Moment hierarchy for the spin-1/2 Heisenberg model on a six-coordinated cubic net

Spins 1/2 sit on an infinite six-coordinated cubic net. Its 3D cell has eight sites (A1 to A8), and A2(0,0,−1) is A2 shifted by (0,0,−1) cells. Each cell's 24 bonds are equivalent, with J = 1: A1–A2, A1–A2(0,0,−1), A1–A3, A1–A3(−1,−1,−1), A1–A5, A1–A5(1,0,0), A2–A6, A2–A6(0,−1,0), A2–A8, A2–A8(−1,0,0), A3–A4, A3–A4(0,0,1), A3–A8, A3–A8(0,1,0), A4–A5(1,0,0), A4–A5(1,1,0), A4–A7, A4–A7(1,0,0), A5–A6, A5–A6(−1,−1,−1), A6–A7, A6–A7(0,0,1), A7–A8(0,1,0), A7–A8(−1,0,−1).
H = Σ J Sᵢ·Sⱼ counts each bond once, with ħ = 1. Bound the ground-state energy per site, e.

Bounds and proved ranges are rounded outwards (lower ends down, upper ends up), and a tiny safety margin can shift even round values. Gaps and percentages come from the printed numbers.

Let c be the mean of ⟨S·S⟩ over the bonds. Then e = 3c. Squares give a first bound. Their four-spin terms cancel by S×S = iS, and an unbonded pair is given its extreme S·S.
Let S be A1's spin, and L the sum over A2, A2(0,0,−1), A3, A3(−1,−1,−1), A5, A5(1,0,0). For U = −4S − 0.5 L + iS×L and V = 2 + S·L,
  0 ≤ U†·U + V² = 16 + 14S·L + L².
On average S·L = 6c and L² ≤ 12, so 84c ≥ −28.
Multiplying by 1/28 gives e ≥ −1.0000.

Any state bounds e from above. These repeat a unit along the given cell vectors, perhaps with commuting or disjoint gates on top, so that interval arithmetic can evaluate them on the infinite lattice.
optimized unit | repeated by | e ≤
eight unentangled spins | (1,0,0) (0,1,0) (0,0,1) | −0.75 + 10⁻⁶
eight spins with 24 commuting gates exp(−iθSᶻSᶻ), one a bond, in local axes | (1,0,0) (0,1,0) (0,0,1) | −0.8848
one 16-site cluster | (1,1,2) (1,0,0) (0,1,0) | −0.8240
one 16-site cluster joined by four 4-site gates | (1,1,0) (1,0,1) (0,1,1) | −0.8624

The matrix ⟨P†Q⟩ over any list of operators is positive semidefinite in every state. A ground state averaged over symmetries keeps its energy, so entries can be equated under translations and 48 point operations, and many vanish or coincide by spin symmetries and time reversal. Optimizing over the remaining entries, or moments, is a semidefinite program, whose dual certificate is verified in interval arithmetic. The list is centred on A1, with 1 included, and reach is the sum of an operator's sites' distances from the centre, in bonds. For example, with A1, A2, A3 as sites 0 to 2, the matrix's real part, summed over components, includes
P \ Q | S₀ | S₁ | S₂ | iS₀×S₁ | iS₀×S₂
S₀ | 3/4 | c | c | −c | −c
S₁ | c | 3/4 | ⟨S₁·S₂⟩ | c | 0
S₂ | c | ⟨S₁·S₂⟩ | 3/4 | 0 | c
iS₀×S₁ | −c | c | 0 | 3/8 − (1/2)c | (1/2)⟨S₁·S₂⟩
iS₀×S₂ | −c | 0 | c | (1/2)⟨S₁·S₂⟩ | 3/8 − (1/2)c

rung | operators added (how many) | moments | e ≥ | relative gap to −0.8848 | seconds
1 | Sᵢ to reach 1 (7) | 4 | −2.2501 | 154% | <0.1
2 | Sᵢ to reach 3 (87) | 67 | −2.2501 | 154% | <0.1
3 | Sᵢ·Sⱼ on bonds to reach 3 (36) | 128 | −1.4301 | 62% | <0.1
4 | Sᵢ×Sⱼ on bonds to reach 3 (36) | 249 | −0.9506 | 7.4% | 0.2
5 | rank-2 SᵢSⱼ on bonds to reach 3 (36) | 249 | −0.9506 | 7.4% | 0.2
6 | products of spins two steps apart to reach 2 (117) | 739 | −0.9260 | 4.7% | 0.6
7 | three-spin products to reach 2 (60) | 922 | −0.9255 | 4.6% | 1
8 | Sᵢ to reach 4 (185); Sᵢ·Sⱼ on bonds to reach 5 (150); Sᵢ×Sⱼ on bonds to reach 5 (150); rank-2 SᵢSⱼ on bonds to reach 5 (150); three-spin products to reach 3 (180) | 4237 | −0.9172 | 3.7% | 46
Rank 2 is the symmetric traceless part of the tensor product, and pairs two steps apart get all three products. Three-spin products live on connected triples, as Sᵢ(Sⱼ·Sₖ) and Sᵢ·(Sⱼ×Sₖ). The levels of a six-arm star require 6c ≥ −2, but rungs 1, 2 and 3 have −4.500, −4.500 and −2.860. Rung 4 has −1.901.

Starting from rung 7's −0.9255, each group of operators is either dropped or extended by one shell, and the extensions' gains were used to choose rung 8:
operators | e ≥ if dropped | next reach (how many) | moments | e ≥ if extended
Sᵢ | −0.9533 | 4 (185) | 1732 | −0.9227
Sᵢ·Sⱼ on bonds | −0.9260 | 5 (150) | 1506 | −0.9255
Sᵢ×Sⱼ on bonds | −0.9385 | 5 (150) | 2090 | −0.9228
rank-2 SᵢSⱼ on bonds | −0.9255 | 5 (150) | 2674 | −0.9255
products of spins two steps apart | −0.9456 | not run | – | –
three-spin products | −0.9260 | 3 (180) | 1381 | −0.9246
Dropping Sᵢ costs most, 0.0278 or 68% of that rung's gap. Adding Sᵢ·Sⱼ on bonds gained 0.82 at first, but only 0.0005 of that is lost by dropping them now.

Rung 8 raises the −1.0000 worked out above to −0.9172, with a separate certificate that isn't printed. So −0.9172 ≤ e ≤ −0.8848, which is 0.1348 to 0.1672 below the unentangled state's −0.75. Quantum Monte Carlo on 1728 sites at temperature 1/40 gives an uncertified −0.8988 ± 0.0002, 57% of the way from the lower bound to the upper. Minimizing and maximizing a mean under rung 7 and e ≤ −0.8848 bounds it too.
symmetry-averaged mean | rung 8, uncertified | proved range
S·S on A1–A4 (2 steps) | 0.217 | 0.157 to 0.246
S·S on A1–A4(−1,0,0) (2 steps) | 0.207 | 0.138 to 0.244
S·S on A1–A7 (3 steps) | −0.216 | −0.319 to −0.080
S·S on A1–A2(1,0,0) (3 steps) | −0.208 | −0.300 to −0.088
S·S on A1–A1(0,1,0) (4 steps) | 0.202 | ≥ 0.015

At other values of the spin S, rung 7 and a state with commuting gates, its repeating unit and angles chosen afresh for each row, give these bounds, beside the rung's uncertified means, all divided by S²:
S | e/S² ≥ | e/S² ≤ | relative gap | c | S·S on A1–A4
1 | −3.3340 | −3.2601 | 2.3% | −1.11 | 0.94
3/2 | −3.2189 | −3.1712 | 1.5% | −1.07 | 0.96
2 | −3.1628 | −3.1275 | 1.1% | −1.05 | 0.97
5/2 | −3.1296 | −3.1016 | 0.90% | −1.04 | 0.98
3 | −3.1077 | −3.0844 | 0.76% | −1.04 | 0.98